Bounds from closed walks for the Hubbard model on a two-dimensional net with 14-rings and four sites per cell at n = 1

Spin-½ electrons move on an infinite two-dimensional lattice with sites A, B, C and D in each cell. Each cell's bonds, with the far end's cell offset in brackets, are of four types:
  α: A–C, C–A(1,1)
  β: A–D
  γ: B–D
  δ: B–B(1,0)
Coordination numbers are 3 for A and B, and 2 for C and D.

  H = −Σ_bonds t T_ij + Σ_sites U d_i,

with T_ij = Σ_σ (c†_iσ c_jσ + h.c.), n_i = n_i↑ + n_i↓ and d_i = n_i↑ n_i↓. Here t = 1 and U = 4. There is n = 1 electron per site, and e is the ground-state energy per site. What do closed walks prove about e and ⟨d⟩?

Bounds are rounded outwards (lower ones down, upper ones up), and a tiny safety margin can shift even round values. Gaps come from the printed bounds, as does the percentage after “at least”, which is rounded down.

The Langer–Mattis bound. The lattice is bipartite, so averaging over particle–hole conjugation makes every ⟨n_iσ⟩ = ½. Then b_iσ = (2n_i,−σ − 1)c_iσ has {b, b†} = 1 and ⟨{c, b†}⟩ = 0, so c and b obey Pauli's principle as two orbitals would. Since d = (c†b + b†c)/4 + n_σ/2, H is quadratic in them apart from U/4 per site, and a level ε of the hopping matrix gives the block [[ε, 0.5], [0.5, 0]] for each spin. Filling the negative levels gives
  e ≥ 1 − avg √(ε² + 1),
where avg is the mean over that matrix's spectrum. The Fermi sea in a staggered magnetic field ±Δ has ⟨d_i⟩ = ¼ − m_i², m_i being its staggered shift of ⟨n_i↑⟩. With |U|m² ≥ 2Δm − Δ²/|U|,
  e ≤ 1 + Δ²/4 − avg √(ε² + Δ²).

At wave vector k the levels solve ε⁴ + (2 cos k₁)ε³ − (4 + 2 cos(k₁ + k₂))ε² − (6 cos k₁ + 2 cos k₂ + 2 cos(2k₁ + k₂))ε + 2 + 2 cos(k₁ + k₂) = 0. Let w count the walks of j steps to each site. Then Σw², averaged over the start, is M_2j = avg ε^2j.
  From A, by j:
    1: 1 on C(−1,−1), C, D. Σw² = 3.
    2: 3 on A; 1 on A(−1,−1), B, A(1,1). Σw² = 12.
    3: 4 on C(−1,−1), C, D; 1 on C(−2,−2), D(−1,−1), B(−1,0), B(1,0), C(1,1), D(1,1). Σw² = 54.
    4: 12 on A; 6 on A(−1,−1), B, A(1,1); 1 on A(−2,−2), B(−2,0), B(−1,−1), D(−1,0), D(1,0), B(1,1), B(2,0), A(2,2). Σw² = 260.
    5: 18 on 3 sites; 8 on B(−1,0), B(1,0); 7 on 4 sites; 1 on 14 sites. Σw² = 1310.
    6: 54 on A; 34 on B; 32 on A(−1,−1), A(1,1); 10 on B(−2,0), B(2,0); 9 on 6 sites; 1 on 22 sites. Σw² = 6828.
  From B, by j:
    1: 1 on B(−1,0), D, B(1,0). Σw² = 3.
    2: 3 on B; 1 on B(−2,0), D(−1,0), A, D(1,0), B(2,0). Σw² = 14.
    3: 5 on B(−1,0), B(1,0); 4 on D; 1 on B(−3,0), D(−2,0), C(−1,−1), A(−1,0), C, A(1,0), D(2,0), B(3,0). Σw² = 74.
    4: 14 on B; 7 on B(−2,0), B(2,0); 6 on D(−1,0), A, D(1,0); 1 on B(−4,0), D(−3,0), C(−2,−1), A(−2,0), A(−1,−1), C(−1,0), C(0,−1), C(1,0), A(1,1), A(2,0), D(3,0), B(4,0). Σw² = 414.
  From C, by j:
    1: 1 on A, A(1,1). Σw² = 2.
    2: 2 on C; 1 on C(−1,−1), D, C(1,1), D(1,1). Σw² = 8.
    3: 4 on A, A(1,1); 1 on A(−1,−1), B, B(1,1), A(2,2). Σw² = 36.
    4: 8 on C; 5 on C(−1,−1), D, C(1,1), D(1,1); 1 on C(−2,−2), D(−1,−1), B(−1,0), B(0,1), B(1,0), B(2,1), C(2,2), D(2,2). Σw² = 172.
    5: 18 on A, A(1,1); 7 on A(−1,−1), B, B(1,1), A(2,2); 1 on A(−2,−2), B(−2,0), B(−1,−1), D(−1,0), B(−1,1), D(0,1), D(1,0), B(2,0), D(2,1), B(2,2), B(3,1), A(3,3). Σw² = 856.
  From D, by j:
    1: 1 on A, B. Σw² = 2.
    2: 2 on D; 1 on C(−1,−1), B(−1,0), C, B(1,0). Σw² = 8.
    3: 4 on A, B; 1 on B(−2,0), A(−1,−1), D(−1,0), D(1,0), A(1,1), B(2,0). Σw² = 38.
    4: 8 on D; 6 on B(−1,0), B(1,0); 5 on C(−1,−1), C; 1 on B(−3,0), C(−2,−2), D(−2,0), D(−1,−1), A(−1,0), A(1,0), C(1,1), D(1,1), D(2,0), B(3,0). Σw² = 196.
Carried on to j = 6, this gives M_2 = (3 + 3 + 2 + 2)/4 = 2.5, M_4 = (12 + 14 + 8 + 8)/4 = 10.5, M_6 = (54 + 74 + 36 + 38)/4 = 50.5, M_8 = (260 + 414 + 172 + 196)/4 = 260.5, M_10 = 1405 and M_12 = 7819.5.

In x = ε², the square root has negative even derivatives and positive odd ones. So Gauss's quadrature overestimates its mean, and Radau's, with an extra node at x = 0, underestimates it.
  One Gauss node, at M_2: e ≥ 1 − √(2.5 + 1) ≥ −0.8709.
  One Radau node, at M_4/M_2 = 4.2 with weight M_2²/M_4 = 25/42, and Δ = 1.5: 1 + 0.5625 − (17/42) × 1.5 − (25/42)√(4.2 + 2.25) gives e ≤ −0.5563.
More nodes are zeros of the orthogonal polynomials P_(j+1) = εP_j − a_j P_(j−1), with a_j = 2.5, 1.7, 128/85, 505/272, 2567/1616, 27063/15251. Each sum is of weight × square root, and its bound is certified from unrounded values.
  Gauss, to M_6: 17x² − 97x + 64 = 0 at 0.76139 and 4.94449; 0.58437 × 1.32717 + 0.41563 × 2.43813 ≈ 1.78892, so e ≥ −0.7890.
  Radau, to M_8, Δ = 1.48: 16x² − 121x + 185 = 0 at 2.12736 and 5.43514; 0.27297 × 1.48000 + 0.43881 × 2.07792 + 0.28822 × 2.76144 ≈ 2.11171, so e ≤ −0.5641.
  Gauss, to M_10: 404x³ − 3697x² + 8333x − 2416 = 0 at 0.33904, 3.07407 and 5.73788; 0.41370 × 1.15717 + 0.37704 × 2.01843 + 0.20926 × 2.59574 ≈ 1.78293, so e ≥ −0.7830.
  Radau, to M_12, Δ = 1.48: 2416x³ − 26396x² + 82255x − 64019 = 0 at 1.17147, 3.79726 and 5.95676; 0.21137 × 1.48000 + 0.31463 × 1.83354 + 0.32050 × 2.44697 + 0.15350 × 2.85432 ≈ 2.11211, so e ≤ −0.5645.
Walks of 16 steps give −0.7823 ≤ e ≤ −0.5645, and of 24 or 32 steps give −0.7822 ≤ e ≤ −0.5645, in <0.1 s. By Radau's rule the lower formula is at most −0.7821.

Anderson's bound instead spreads one cell of H − μN over equivalent terms of an operator h on the sites C00 B01 A11 B11 C11 D11 (I), A00 C00 A11 B11 C11 D11 (II) and B00 B10 D10 B20 D20 B30 (III), numbered from 1, and takes its lowest level over all particle numbers. Sites are named by position, so B10 is site B of cell (1,0). The best weights, at μ = 2, round to
  h on I = 0, so it is unused.
  h on II = −0.22 T_12 − T_23 − 0.78 T_35 − T_36 − 0.29 T_46 − 0.16 d_1 + 4.16 d_3 − 0.21 d_4 + 2.89 d_2 + 1.11 d_5 + 3.08 d_6 + 0.08 n_1 − 2.08 n_3 + 0.11 n_4 − 1.44 n_2 − 0.56 n_5 − 1.54 n_6.
  h on III = −0.71(T_23 + T_45)/2 − 0.47(T_12 + T_46)/2 − 0.53 T_24 − 0.03(d_1 + d_6)/2 + 4.24(d_2 + d_4)/2 + 0.92(d_3 + d_5)/2 + 0.01(n_1 + n_6)/2 − 2.12(n_2 + n_4)/2 − 0.46(n_3 + n_5)/2.
With 0, 1, 2, … electrons the lowest levels are about 0.000, 0.000, 0.000, 0.000, 0.000, 0.000, 0.000, 0.000, 0.000, 0.000, 0.000, 0.000, 0.000 on I; 0.00, −3.37, −5.76, −6.87, −7.400, −7.445, −7.445, −7.442, −7.39, −6.87, −5.75, −3.36, 0.01 on II; 0.00, −1.71, −2.90, −3.28, −3.583, −3.598, −3.618, −3.602, −3.591, −3.28, −2.91, −1.72, −0.01 on III. The proved minima give e ≥ [−0.0001 − 7.4451 − 3.6185 + 2 × 4]/4 ≥ −0.7660. A separate certificate, not shown, has less rounded coefficients, and its own minima over all particle numbers give −0.7658.
Below, U varies, and the best bounds' gap is relative to |upper bound|.
U | Langer–Mattis | cluster | upper bound | gap
1 | −1.1710 | −1.2537 | −1.1267 | 3.9%
2 | −1.0116 | −1.0633 | −0.8908 | 14%
4 | −0.7822 | −0.7658 | −0.5645 | 36%
8 | −0.5176 | −0.4358 | −0.3043 | 43%
16 | −0.2946 | −0.2185 | −0.1550 | 41%
The cluster is better at U = 4, 8 and 16. At large U the two formulas tend to −5/|U| and −2.5/|U|.

At U = 4, a matrix-product state of bond dimension 120 on independent strips improves the upper bound to −0.6065, so at least 19% of the gap between the two 32-step bounds lies on the upper side. Thus −0.7658 ≤ e ≤ −0.6065. The lower bound comes from the separate certificate for the cluster. Since e is concave in U with slope ⟨d⟩, the chord to U = 8 gives ⟨d⟩ ≥ (−0.4358 + 0.6065)/4 ≥ 0.042, and that to U = 1 gives ⟨d⟩ ≤ (−0.6065 + 1.1710)/3 ≤ 0.189. Uncertified, the lower formula's slope is 0.093, and the best trial state has 0.101.